Zero-point isotope shift between ²⁸Si⁷⁵As and ²⁹Si⁷⁵As

The ²Σ⁺ state of ²⁸Si⁷⁵As, not rotating and with electron spin ignored, is modelled in cm⁻¹ on the whole line by

H = −1.86201 d²/dx² + V, V = 38110y² + 200y³ − 400y⁴ − 800y⁵, y = 1 − e⁻ˣ < 1.

Here x = 1.5(r − 2.105) for a bond length r in Å, and the reduced mass 20.3703 u gives the kinetic coefficient K = 1.86201. V was fitted to CCSD(T)/def2-TZVPP energies from 1.88 to 2.37 Å (rms error 0.3 cm⁻¹ about its unrounded minimum) and made to keep a single well outside that range; the rounded numbers define H.

For ²⁹Si⁷⁵As (reduced mass 20.8951 u) V is the same and K = 1.81524. With E(K) the lowest eigenvalue, bound Δ = E(1.86201) − E(1.81524), and the rms spread of r in ²⁸Si⁷⁵As. All claims are about this model, not about experiment.

Bounds, including derived ones and any figure marked "at least", are rounded outwards (lower ones down, upper ones up). Percentages of Δ come from the printed bounds, and ⟨V⟩ is the printed upper bound less the kinetic energy.

Sturm's theorem gives V ≥ 37110y², a Morse curve, so at each K used below

E(K) ≥ √(37110K) − K/4.

This is 262.40 for ²⁸Si⁷⁵As and 259.09 for ²⁹Si⁷⁵As. The state exp(−px − be⁻ˣ) has kinetic energy Kp/2. For ²⁸Si⁷⁵As, p = 142.5 and b = 143 give 132.6682125 and ⟨V⟩ ≈ 133.2397272, so E ≤ 265.9079397, with energy variance 0.03653. For ²⁹Si⁷⁵As, p = 144.5 and b = 145 give 131.1510900 and ⟨V⟩ ≈ 131.4020987, so E ≤ 262.5531887, with energy variance 0.1231. From V ≥ 37000y², the next levels are at least 783.2 and 773.3. Temple's inequality subtracts 0.03653/517.29 and 0.1231/510.75, leaving the lower bounds 265.9078690 and 262.5529475.

Subtracting gives −0.2 ≤ Δ ≤ 6.9 with the Morse bound, which does not even fix the sign. But H is linear in K, so E(K) is concave, and the slope Δ/0.04677 lies between those of chords reaching a distance h further out on either side, to fictitious masses. Errors in E are then multiplied by 0.04677/h, while curvature costs more as h grows. With h = 0.9, the Morse formula gives E(2.76201) ≥ 319.46 and E(0.91524) ≥ 184.06, so

(319.46 − 265.9079397)/0.9 ≤ Δ/0.04677 ≤ (262.5531887 − 184.06)/0.9, or 2.7 ≤ Δ ≤ 4.1.

The table repeats this with three grades of bound on E, each also calculated at the fictitious masses. The last multiplies the trial state by a sextic in y (5 ms per mass), which gives [265.9078918, 265.9078919] and [262.5530708, 262.5530709] for the two real ones.

Δ from | Morse | Temple | Temple, 7 functions
subtraction | [−0.2, 6.9] | [3.35468, 3.35500] | [3.3548209, 3.3548211]
h = 0.9 | [2.7, 4.1] | [3.00, 3.96] | [3.00, 3.96]
h = 0.3 | [2.6, 4.1] | [3.20, 3.53] | [3.20, 3.53]
h = 0.07 | [0.9, 5.7] | [3.30, 3.41] | [3.30, 3.41]
h = 0.02 | [−5, 12] | [3.324, 3.387] | [3.324, 3.386]
h = 0.004 | [−38, 44] | [3.329, 3.380] | [3.331, 3.379]

With the Morse bound, chords at h = 0.9 narrow the width from 212% of Δ to 42%. With Temple's, subtraction (0.0095% of Δ) beats the best chords (1.5%, at h = 0.004). With 7 functions, subtraction (6.0×10⁻⁶% of Δ) beats the best chords (1.4%, at h = 0.004). The table's best ends give 3.3548209 ≤ Δ ≤ 3.3548211 cm⁻¹. The harmonic rule √38110·(√1.86201 − √1.81524) = 3.366813 is too high by at least 0.011; less the Morse term 0.04677/4 it is 3.355121, too high by at least 0.00029.

The slope dE/dK is ⟨−d²/dx²⟩. Chords to K = 1.86201 ± 0.002, with 11 functions, put it between 71.256 and 71.295, so Heisenberg's inequality gives Var x ≥ 1/(4·71.295). In the other direction, the sum rule Σₙ(Eₙ − E₀)|x₀ₙ|² = 1.86201 gives Var x ≤ 1.86201/(E₁ − E₀). From V ≥ 37000y², E₂ ≥ 1300, and Lehmann's method with 10 functions proves E₁ − E₀ ≥ 529.015. Dividing by the scale 1.5 Å⁻¹, the rms spread of r in ²⁸Si⁷⁵As lies in [3.9477, 3.9552] pm. A grid solution has 3.9517 pm, with 0.35% of the sum rule beyond n = 1 (both uncertified). The harmonic value 3.94121 pm is too low by at least 0.0064 pm.

Gaps and ratios use the printed bounds unless stated. Intermediate decimals and uncertified values are each rounded from full precision.